Sturmian bounds for HeH₈⁹⁺ as a nonagon

Nuclei 1–9, of charges 1, 1, 1, 1, 2, 1, 1, 1, 1, are fixed in order around a regular nonagon of side 0.5 about the origin of the xy plane, with 1 on the x axis. An electron in ℝ³, at distances r₁, …, r₉ from them, has H = −½Δ − 1/r₁ − 1/r₂ − 1/r₃ − 1/r₄ − 2/r₅ − 1/r₆ − 1/r₇ − 1/r₈ − 1/r₉ in atomic units. We enclose its ground energy E.

Bounds are rounded outwards (lower ones down, upper ones up), and the ratios Mv/v up for E's lower bound and down for its upper one. Gaps and percentages of −E come from the printed bounds.

The point group C₂v makes the sites within {1,9}, {2,8}, {3,7} and {4,6} equivalent. The table gives the distances Rᵢⱼ, the potential of the other charges Zⱼ, and ⟨H⟩ (rounded up) in each nucleus's own 1s orbital. Distances, overlaps and matrices are shown rounded, but used unrounded.
site | to 1,9 | to 2,8 | to 3,7 | to 4,6 | to 5 | Σ Zⱼ/Rᵢⱼ | 1s energy
1 | 0.5 | 0.5, 0.940 | 0.940, 1.27 | 1.27, 1.44 | 1.44 | 9.79 | −6.88
2 | 0.5, 0.940 | 1.27 | 0.5, 1.44 | 0.940, 1.44 | 1.27 | 9.89 | −6.93
3 | 0.940, 1.27 | 0.5, 1.44 | 1.44 | 0.5, 1.27 | 0.940 | 10.2 | −7.03
4 | 1.27, 1.44 | 0.940, 1.44 | 0.5, 1.27 | 0.940 | 0.5 | 11.1 | −7.18
5 | 1.44 (×2) | 1.27 (×2) | 0.940 (×2) | 0.5 (×2) | – | 9.10 | −9.81
Site 5 gives E ≤ −9.81, and merging all 10 units of charge gives E ≥ −50.

In the inner product of −½Δ + k²/2, k/rᵢ = Σₙ Pᵢₙ/n, where Pᵢₙ projects on the n² Sturmians of shell n about site i (hydrogen orbitals, all with exponent k). So H ≥ −k²/2 exactly when K = Σ ZᵢPᵢₙ/n is at most k (Birman–Schwinger). Past shell N, replacing 1/n by 1/(N+1) raises K and gives a lower bound on E, while replacing it by 0 gives an upper bound. As Σₙ Pᵢₙ = 1, either leaves a finite matrix.

For N = 1, K ≤ 5 + ½Σ ZᵢPᵢ₁, and that sum's nonzero eigenvalues are those of Mᵢⱼ = S(Rᵢⱼ)Zⱼ, with the overlap S(R) = (1+kR)e^(−kR). For a positive v, the top one lies between the least and greatest (Mv)ᵢ/vᵢ (Collatz–Wielandt). At k = 6.2, S(0.5) = 0.185, S(0.940) = 0.020, S(1.27) = 0.0035 and S(1.44) = 0.0013. Here are M, with its columns summed over equivalent sites, and a v:
M | 1,9 | 2,8 | 3,7 | 4,6 | 5 | v | Mv/v
1 | 1.185 | 0.205 | 0.024 | 0.005 | 0.003 | 1 | 1.424
2 | 0.205 | 1.003 | 0.186 | 0.021 | 0.007 | 1 | 1.430
3 | 0.024 | 0.186 | 1.001 | 0.188 | 0.040 | 1 | 1.480
4 | 0.005 | 0.021 | 0.188 | 1.020 | 0.369 | 1 | 1.974
5 | 0.003 | 0.007 | 0.040 | 0.369 | 2 | 2 | 2.210
So K ≤ 5 + 2.210/2 ≤ 6.2, and E ≥ −19.22.
For the upper bound, K ≥ Σ ZᵢPᵢ₁. At k = 3.15, S(0.5) = 0.533, S(0.940) = 0.205, S(1.27) = 0.092 and S(1.44) = 0.059. Here are M, with its columns summed over equivalent sites, and a v:
M | 1,9 | 2,8 | 3,7 | 4,6 | 5 | v | Mv/v
1 | 1.533 | 0.738 | 0.298 | 0.152 | 0.119 | 2 | 3.318
2 | 0.738 | 1.092 | 0.592 | 0.265 | 0.185 | 2 | 3.710
3 | 0.298 | 0.592 | 1.059 | 0.626 | 0.410 | 3 | 3.170
4 | 0.152 | 0.265 | 0.626 | 1.205 | 1.066 | 4 | 3.215
5 | 0.119 | 0.185 | 0.410 | 1.066 | 2 | 5 | 3.220
So K reaches 3.170 ≥ 3.15, and E ≤ −4.96125.

More shells, with k tuned, give these bounds in interval arithmetic. Only functions invariant under C₂v are needed, as the ground state is positive.
N | functions | tail 10/(N+1) | lower | upper | gap/(−E) | time
1 | 5 | 5 | −18.5 | −5.1 | 120% | 20 ms
2 | 19 | 10/3 | −12.8 | −7.9 | 44% | 20 ms
3 | 47 | 5/2 | −11.6 | −9.9 | 15% | 30 ms
4 | 93 | 2 | −11.28 | −10.77 | 4.6% | 30 ms
6 | 258 | 10/7 | −11.19 | −11.07 | 1.1% | 60 ms
8 | 550 | 10/9 | −11.167 | −11.127 | 0.36% | 0.2 s
12 | 1659 | 10/13 | −11.159 | −11.147 | 0.11% | 2.4 s
From N = 8 to 12 the gap falls like N^−3.0. The upper bound passes site 5's −9.81 by N = 3. An uncertified Ritz calculation in 432 Gaussians gives −11.154.

A cut only misprices the weight beyond it. Here, uncertified, are the N = 12 trial state's weights ⟨Pᵢₙ⟩ in percent, the Gaussians' ⟨1/rᵢ⟩ = −∂E/∂Zᵢ, and the same derivative of the N = 2 lower bound.
site | n=1 | 2 | 3 | 4 | 5 | n>5 | ⟨1/rᵢ⟩ | at N=2
1 | 5.4 | 16.5 | 27.5 | 27.3 | 13.7 | 9.6 | 1.00 | 1.41
2 | 7.1 | 20.5 | 30.6 | 25.3 | 9.7 | 6.8 | 1.09 | 1.44
3 | 12.1 | 29.7 | 33.3 | 17.2 | 4.1 | 3.6 | 1.30 | 1.60
4 | 24.9 | 40.5 | 24.0 | 7.2 | 2.0 | 1.4 | 1.66 | 2.22
5 | 42.4 | 34.4 | 15.8 | 5.2 | 1.3 | 0.9 | 1.99 | 3.55
So ⟨−½Δ⟩ ≈ −11.15 + 2×1.00 + 2×1.09 + 2×1.30 + 2×1.66 + 2×1.99 ≈ 2.9. Cutting only some sites from 8 shells to 2 drops the lower bound from −11.17 to −11.63 for {1,9} (4.1% of −E), −11.52 for {2,8} (3.1%), −11.36 for {3,7} (1.7%), −11.25 for {4,6} (0.72%) and −11.23 for {5} (0.54%).

Multiplying every length by t, at N = 8, with the nuclear repulsion U ≥ 50.03/t:
t | E | gap/(−E) | E + U at least
0.25 | [−27.249, −27.233] | 0.059% | 172
0.5 | [−18.145, −18.125] | 0.11% | 81.9
0.75 | [−13.751, −13.723] | 0.20% | 52.9
1 | [−11.167, −11.127] | 0.36% | 38.8
1.25 | [−9.475, −9.417] | 0.62% | 30.5
1.5 | [−8.291, −8.205] | 1.0% | 25.0
2 | [−6.77, −6.59] | 2.7% | 18.2
E rises with t (Lieb–Simon), so each row's lower bound holds out to the next, starting from −50 at t = 0. That keeps E + U above He⁺'s −2 for all t ≤ 2.